2 + 3 + 1 unequal charges on the sphere S² with the Coulomb repulsion 1/r

6 classical particles lie on the unit sphere in ℝ³: 2 of kind A with charge q = 1, 3 of kind B with charge q = 3 and 1 of kind C with charge q = 10. A pair at chord distance r has the energy qq′ times 1/r. Enclose the lowest total energy E₀.

Bounds are rounded outwards (lower ones down, upper ones up). Unless stated otherwise, gaps come from the printed bounds.

With t = x·y = 1 − r²/2, two unit charges have f(t) = 1/(2 − 2t)^(1/2). The zonal polynomials of S² are P₁ = t, P₂ = (3t² − 1)/2, P₃ = (5t³ − 3t)/2, P₄ = (35t⁴ − 30t² + 3)/8, … By the addition theorem, Σ_ij z_i z_j P_k(t_ij) ≥ 0 for any weights z.

First take z = q. Then any h = Σ c_k P_k ≤ f with c₁, c₂, … ≥ 0 gives E₀ ≥ [441c₀ − 129h(1)]/2, as Σq = 21 and Σq² = 129. That is the Delsarte–Yudin problem for M = 147/43 ≈ 3.419 equal particles. If their low multipoles vanished, a particle's partners would have Σ t^j = M⟨t^j⟩ − 1, with the uniform average ⟨t^j⟩, that is −1, 0.1395, … The best h of degree m touches f at the nodes t of their Gauss or Radau rule, with weights w, and proves 64.5 Σ w f. The table uses the unrounded t and w.
m | t (w) | f(t) | lower bound
1 | −0.413 (2.42) | 0.5948 | 92.78

A single h touches f at the same t for all pairs, whatever their charges. Instead give pairs of the kinds a and b their own h_ab = c_ab + Σ G_k[a, b] P_k ≤ f. If the matrices G_k are positive semidefinite, each multipole term T_k = ½ Σ_ij q_i q_j G_k[a_i, a_j] P_k(t_ij) is nonnegative, and E is a constant plus Σ_pairs qq′(f − h_ab) + Σ T_k. A certificate of degree 2, checked in interval arithmetic, is
h_AA = 0.76525 + 0.534 P₁ + 0.2666 P₂
h_AB = 0.77388 + 0.4425 P₁ + 0.1686 P₂
h_AC = 0.70543 + 0.2538 P₁ + 0.0254 P₂
h_BB = 0.76009 + 0.3669 P₁ + 0.1068 P₂
h_BC = 0.68437 + 0.2103 P₁ + 0.0161 P₂
The lone C has no pair of its own, and G_k[C, C] = 0.1207, 0.0025. The G_k pass an exact positivity test, with determinants 8.6×10⁻⁹, 3.4×10⁻⁹. The constant is qq′c_ab for each pair, less ½q² Σ_k G_k[a, a] for each particle:
E₀ ≥ 1 × 0.76525 + 18 × 0.77388 + 20 × 0.70543 + 27 × 0.76009 + 90 × 0.68437 − 1 × 0.8006 − 13.5 × 0.4737 − 50 × 0.1232 = 97.56387.

Semidefinite programs give the best certificates. The middle columns are the dual optimum's nearest shell with at least 0.05 partners, as t (partners), and are uncertified.
degree | A around A | A around B | A around C | B around B | B around C | lower bound | seconds
1 | 0.171 (1) | 0.073 (2) | −0.364 (2) | −0.037 (2) | −0.526 (3) | 96.35 | 0.1
2 | 0.466 (1) | 0.288 (1.59) | −0.341 (2) | 0.053 (1.92) | −0.546 (3) | 97.576 | 0.2
3 | 0.598 (1) | 0.343 (1.42) | −0.164 (1.38) | 0.026 (1.82) | −0.502 (3) | 98.053 | 0.2
6 | 0.588 (0.87) | 0.349 (1.45) | −0.161 (1.4) | 0.026 (1.81) | −0.505 (3) | 98.054 | 0.4
12 | 0.587 (0.92) | 0.349 (1.42) | −0.162 (1.42) | 0.03 (1.82) | −0.506 (3) | 98.054 | 0.8

The best of 800 numerical descents (point group Cs) has its nearest pairs in these ranges (up to four in a row).
pairs | t (partners) | energy of all such pairs
A around A | −0.49 (1) | 0.5802
A around B | 0.44 (0.67), 0.35 (0.67), −0.77 (0.67) | 14.1116
A around C | −0.12 (2) | 13.3334
B around B | 0.16 (0.67), −0.02 (1.33) | 19.5025
B around C | −0.52 (2), −0.71 (1) | 50.6480
So 98.054 ≤ E₀ ≤ 98.176. Relative to the correlation energy (the 57.82 saved over random positions), the gap is 9.3% with a single h of degree 1, and with matrices 3.2% at degree 1, 1.0% at 2, 0.21% at 3, 0.21% at 6 and 0.21% at 12.

From unrounded values, the last gap comes from T₂ (24%), f − h on BC pairs (18%), f − h on AB pairs (15%), T₃ (14%) and other terms, each no larger (29% in all). In the degree-12 certificate, the top eigenvectors of G₁, G₂, …, times the charges, weight a C 4.62, 0.75, −1.37 times as much as an A, against the charge ratio 10.